Order of two Bloch levels at Γ in a body-centred cubic lattice with space group I4̄3d

A particle in the infinite continuum has H = −∇² + V, with

V = C₁
C₁ = sin 3x cos y + cos 3x sin z + cyclic

Lengths are in units of a/2π and energies of (2πħ/a)²/2m, for a cube of side a. Reciprocal vectors G = (h, j, l) have integer entries with h + j + l even, and |G|² = h² + j² + l².

At Bloch vector k = (0, 0, 0), sector A is even under (x, y, z) → (z + π/2, y + π/2, x + π/2) and (x, −y, −z + π). Sector B is odd under (−y + 3π/2, −x + π/2, z + π/2) and (z + π/2, −y + 3π/2, −x + π/2). Bound their lowest levels, E_A and E_B, and Δ = E_B − E_A. “+ cyclic” adds the two images, under x → y → z → x, of all the terms before it in its sum.

Bounds are rounded outwards (lower ones down, upper ones up). Percentages and bounds on Δ come from the printed numbers.

Term by term V ≥ −(1×6) = −6, and subdividing the cell proves V ≥ v = −3.01.

Sector A has symmetrized waves of kinetic energy 0, 2, 4, …, of which 16 are needed.

function | kinetic energy t | mean square
f₁ = 1 | 0 | 1
f₂ = cos 2x cos 2y + cos 2y cos 2z | 8 | 1/2
f₃ = sin 3x cos y + sin y cos 3z | 10 | 1/2
f₄ = cos 3x sin z + cos x sin 3z | 10 | 1/2
f₅ = sin x cos 3y + sin 3y cos z | 10 | 1/2
f₆ = sin 3x sin 2y cos z − sin x sin 2y cos 3z | 14 | 1/4
f₇ = cos 3x sin y sin 2z − sin 2x cos y sin 3z | 14 | 1/4
f₈ = cos 4x cos 2y − cos 2y cos 4z | 20 | 1/2
f₉ = cos 2x cos 4y − cos 4y cos 2z | 20 | 1/2
f₁₀ = sin 3x sin 2y cos 3z | 22 | 1/8
f₁₁ = sin 4x cos y sin 3z + cos 3x sin y sin 4z | 26 | 1/4
f₁₂ = sin 3x sin 4y cos z + sin x sin 4y cos 3z | 26 | 1/4
f₁₃ = cos 4x cos 4y + cos 4y cos 4z | 32 | 1/2
f₁₄ = cos 6x − cos 6z | 36 | 1
f₁₅ = sin 6x cos y sin z + cos x sin y sin 6z | 38 | 1/4
f₁₆ = cos 6x cos 2y + cos 2y cos 6z | 40 | 1/2

C₁f₁ = f₃ + f₄ + f₅
Vf₁ = f₃ + f₄ + f₅
C₁f₃ = (1/2) f₁ + (1/4) f₂ + (1/2) f₆ − (1/2) f₇ − (1/4) f₈ + (1/4) f₉ + f₁₀ + (1/2) f₁₁ + (1/2) f₁₂ − (1/4) f₁₃ − (1/4) f₁₄ + (1/2) f₁₅ − (1/4) f₁₆
Vf₃ = 0.5 f₁ + 0.25 f₂ + 0.5 f₆ − 0.5 f₇ − 0.25 f₈ + 0.25 f₉ + f₁₀ + 0.5 f₁₁ + 0.5 f₁₂ − 0.25 f₁₃ − 0.25 f₁₄ + 0.5 f₁₅ − 0.25 f₁₆

So f₁ has energy θ = 0, and squared couplings (after normalization) w₃ = 1²/2 = 0.5, w₄ = 1²/2 = 0.5 and w₅ = 1²/2 = 0.5. Orthogonal to f₁ and f₃, H ≥ t + v ≥ 2 − 3.01 = −1.01. So E = −1.02 is a lower bound if the Schur complement of H − E on f₁ and f₃ is nonnegative. Each other function lowers that by at most the product of its couplings over t + v − E, which leaves [[a, b], [b, c]], with
a = 1.02 − 1/8.01 ≥ 0.895
c = 5.51 − 0.03125/6.01 − 0.125/12.01 − 0.0625/18.01 − 0.125/20.01 − 0.125/24.01 − 0.03125/30.01 − 0.0625/34.01 − 0.0625/36.01 − 0.03125/38.01 ≥ 5.474
b = 0.5
As a > 0 and ac ≥ b², E_A ≥ −1.02. From above, f₁ + u f₃ has energy (u + 5 u²)/(1 + 0.5 u²), and u = −0.1 gives E_A ≤ −0.04.

Sector B starts at t = 2, 4, 10, …, of which nine are needed.

function | t | mean square
g₁ = sin(x + y) + sin(x − y) + cyclic | 2 | 3
g₂ = cos 2x + cos 2y + cos 2z | 4 | 3/2
g₃ = sin 3x cos y − cos 3x sin z + cyclic | 10 | 3/2
g₄ = sin 3x sin 2y cos z + cos 3x sin y sin 2z + cyclic | 14 | 3/4
g₅ = cos 3x cos 2y sin z + sin 3x cos y cos 2z + cyclic | 14 | 3/4
g₆ = sin 4x cos y sin z + cyclic | 18 | 3/8
g₇ = sin(3x + 3y) + sin(3x − 3y) + cyclic | 18 | 3
g₈ = cos 4x cos 2y + cos 4x cos 2z + cyclic | 20 | 3/2
g₉ = sin 5x cos y + cos 5x sin z + cyclic | 26 | 3/2

C₁g₁ = g₂ + g₄ + 2 g₆ − (1/2) g₈
Vg₁ = g₂ + g₄ + 2 g₆ − 0.5 g₈
C₁g₂ = (1/2) g₁ + (1/2) g₃ + g₅ + (1/2) g₇ + (1/2) g₉
Vg₂ = 0.5 g₁ + 0.5 g₃ + g₅ + 0.5 g₇ + 0.5 g₉

Here θ = 2, and w₂ = 1²/2 = 0.5, w₄ = 1²/4 = 0.25, w₆ = 2²/8 = 0.5 and w₈ = 0.5²/2 = 0.125. Keeping g₁ and g₂, with E = 1.69 below 10 − 3.01:
a = 0.31 − 0.25/9.3 − 0.5/13.3 − 0.125/15.3 ≥ 0.237
c = 1.155 − 0.125/5.3 − 0.25/9.3 − 0.25/13.3 − 0.125/21.3 ≥ 1.079
b = 0.5
As a > 0 and ac ≥ b², E_B ≥ 1.69. From above, g₁ + u g₂ has energy (2 + u + 2 u²)/(1 + 0.5 u²), and u = −0.45 gives E_B ≤ 1.78.

So far 1.73 ≤ Δ ≤ 2.8, which already puts A lower. Now let P project on a sector's n functions of least kinetic energy, listed above or not. Ritz's upper bound ignores the rest. Schur's lower bound keeps the couplings to them, but lowers V to −3.01 among them. Aronszajn's lowers W = V + 3.01 ≥ 0 to WP(PWP)⁻¹PW, and also bounds the second level, which Temple's inequality needs.

sector | n | Ritz (upper) | Schur | Aronszajn | Temple | (upper − best lower)/splitting | time
A | 1 | 0.00 | −1.02 | −1.02 | no bound | 55% | 4 ms
A | 3 | 0.00 | −0.21 | −0.20 | −0.93 | 11% | 4 ms
A | 7 | 0.00 | −0.21 | −0.20 | −0.85 | 11% | 4 ms
A | 18 | −0.14854 | −0.14947 | −0.14944 | −0.15941 | 0.048% | 6 ms
A | 43 | −0.14917 | −0.14937 | −0.14937 | −0.15251 | 0.011% | 9 ms
A | 98 | −0.14935288 | −0.14935330 | −0.14935330 | −0.14936466 | 2.3×10⁻⁵% | 25 ms
B | 1 | 2.00 | 0.61 | 0.74 | −2.18 | 68% | 4 ms
B | 3 | 1.773 | 1.695 | 1.698 | 1.370 | 4.0% | 4 ms
B | 7 | 1.749 | 1.701 | 1.702 | 1.471 | 2.5% | 4 ms
B | 16 | 1.70979 | 1.70964 | 1.70964 | 1.70762 | 0.0081% | 5 ms
B | 36 | 1.7096609 | 1.7096511 | 1.7096511 | 1.7094572 | 0.00053% | 7 ms

Hence 1.85900398 ≤ Δ ≤ 1.85901420, and A is lower. Among all the levels at this k (uncertified), E_A is band 1 and E_B is band 2.

First-order perturbation theory gives Δ = 2. Second order gives 0 − 1.5/10 ≈ −0.15000 for A, which is provably too low, by about 0.035% of |Δ|. For B it gives 2 − 0.5/2 − 0.25/12 − 0.5/16 − 0.125/18 ≈ 1.69097, which is provably too low, by about 1.0% of |Δ|.

Against E_A ≈ −0.1494, at n = 7 the Ritz value, 0.0001, is 0.1495 too high and the Schur bound, −0.2084, is 0.0590 too low. The omitted part of the state has mean kinetic energy 10 and mean potential −0.2 (uncertified), where the bound assumes −3.01. Giving every omitted function the least of their kinetic energies, 8, makes the Schur bound −0.2844, which multiplies its error by 2.3. Using the floor −6 instead makes the Schur bound −0.3453, which multiplies its error by 3.3.